Certifying the spin gap of 1,2-dihydro-1,2-azaborine in the Hubbard model

The molecule is C₄H₆BN, with the SMILES B1C=CC=CN1. Its six heavy atoms, numbered in that order, have one π orbital each, and the six bonds are 1–2–3–4–5–6 and 1–6. The Hamiltonian is H = −t Σ hᵢⱼ + Σ εᵢnᵢ + U Σ nᵢ↑nᵢ↓, where hᵢⱼ = Σσ (c†ᵢσ cⱼσ + h.c.) hops along a bond. Here t = 1 and U = 2, so energies are in units of t. The site energy εᵢ is 2 on boron 1, −2.5 on nitrogen 6, and 0 elsewhere.

For six π electrons in this finite lattice model, E(S) is the lowest energy with total spin S. Which spin lies lowest, and by how much?

Bounds are rounded outwards (lower ones down, upper ones up, after a tiny safety margin that can shift even round values). Gaps and percentages come from the rounded numbers.

The Hückel levels are −3.0864, −1.5414, −0.7104, 0.6638, 1.5000 and 2.6745, so six free electrons close a shell below a gap of 1.3742. Atom by atom, the frontier orbitals are (0.27, 0.61, 0.16, −0.50, −0.51, 0.13) at −0.7104 and (0.18, 0.49, −0.51, −0.16, 0.61, −0.25) at 0.6638.

S | multiplets | free electrons | E(S) ≤ (numerical eigenvector)
0 | 175 | −10.68 | −7.438
1 | 189 | −9.30 | −6.375
2 | 35 | −6.26 | −4.446
3 | 1 | −0.50 | −0.499

The trial states suggest Δ = E(1) − E(0) ≈ 1.063, but a positive lower bound on Δ needs a lower bound on E(1) above −7.438. We minimize ⟨H⟩ over moments for which ⟨A†B⟩ is a positive semidefinite matrix, and verify the dual solution in interval arithmetic. The sector enters as ⟨A†Z⟩ = 0 for Z = Σnᵢ − 6 and the total Sᶻ − S and S⁺, which annihilate a multiplet's top state. Rung 0 draws A and B from 1, cᵢσ, nᵢ, nᵢ↑nᵢ↓, cᵢ↑cᵢ↓ and the spins Sᵢ, and each later rung adds a family, all together with adjoints, spin-rotated images and i ↔ j.

rung | added | moments | seconds | E(0) ≥ | E(1) ≥ | Δ ≥ | Δ ≤
0 | – | 117 and 213 | 0.2 | −9.242 | −7.725 | −0.287 | 2.867
1 | nᵢ↓cᵢ↑ on the 6 atoms | 162 and 303 | 0.2 | −7.593 | −6.567 | 0.871 | 1.218
2 | Sᶻᵢcⱼ↑ + S⁻ᵢcⱼ↓ on the 6 bonds | 312 and 621 | 0.7 | −7.491 | −6.431 | 1.007 | 1.116
3 | Sᶻᵢcₖ↑ + S⁻ᵢcₖ↓ on the 6 pairs i, k two bonds apart | 534 and 1155 | 2.8 | −7.466 | −6.417 | 1.021 | 1.091
4 | c†c and cc on all 15 pairs (the D, Q and G conditions) | 768 and 1773 | 12 | −7.451 | −6.381 | 1.057 | 1.076
5 | c†ⱼ↓cᵢ↑cᵢ↓ on the 6 bonds | 996 and 2271 | 17 | −7.448 | −6.379 | 1.059 | 1.073
6 | nᵢcⱼ↑ on the 6 bonds | 1320 and 2925 | 29 | −7.444 | −6.378 | 1.060 | 1.069

Rung 1 is the first to prove Δ > 0, and the last bracket is 0.85% as wide as the expected gap. For the other spins, rung 0 without the condition on S⁺ gives E(S) ≥ −4.920 for all S ≥ 2. So the ground state is a singlet, and these bounds put every other spin at least 1.060 higher. Here the sectors are small enough for verified Cholesky factorizations of H − E. With the numerical eigenvectors they give −7.4389 ≤ E(0) ≤ −7.4388 and −6.3759 ≤ E(1) ≤ −6.3758, so 1.0629 ≤ Δ ≤ 1.0631. The differences of each rung's two lower bounds, 1.026, 1.060, 1.049, 1.070, 1.069 and 1.066 from rung 1 on, are only estimates. At rung 4, a rotation-invariant mixture with only ⟨S²⟩ ≥ 2 has 768 moments and gives E(1) ≥ −6.537, a loss of 0.156. Keeping Sᶻ = 1 but dropping the condition on S⁺ gives −6.381, with no loss at these digits.

Some uncertified moments at rung 6, beside the trial states', are:

moment | S = 0, optimum | S = 0, trial | S = 1, optimum | S = 1, trial
⟨Sᶻ₁⟩ | 0.000 | 0.000 | 0.053 | 0.053
⟨Sᶻ₂⟩ | 0.000 | 0.000 | 0.350 | 0.351
⟨Sᶻ₃⟩ | 0.000 | 0.000 | 0.099 | 0.099
⟨Sᶻ₄⟩ | 0.000 | 0.000 | 0.092 | 0.092
⟨Sᶻ₅⟩ | 0.000 | 0.000 | 0.364 | 0.365
⟨Sᶻ₆⟩ | 0.000 | 0.000 | 0.041 | 0.041
⟨h₁₂⟩ | 0.918 | 0.916 | 0.634 | 0.632
⟨h₁₆⟩ | 1.026 | 1.026 | 0.934 | 0.935
⟨h₂₃⟩ | 1.452 | 1.457 | 0.735 | 0.735
⟨h₃₄⟩ | 1.067 | 1.066 | 1.457 | 1.459
⟨h₄₅⟩ | 1.466 | 1.470 | 0.739 | 0.738
⟨h₅₆⟩ | 0.850 | 0.849 | 0.546 | 0.544
electrons per orbital at −1.5414 | 1.947 | 1.949 | 1.908 | 1.908
electrons per orbital at −0.7104 | 1.915 | 1.917 | 1.031 | 1.030
electrons per orbital at 0.6638 | 0.082 | 0.079 | 0.966 | 0.967
electrons per orbital at 1.5000 | 0.053 | 0.051 | 0.093 | 0.093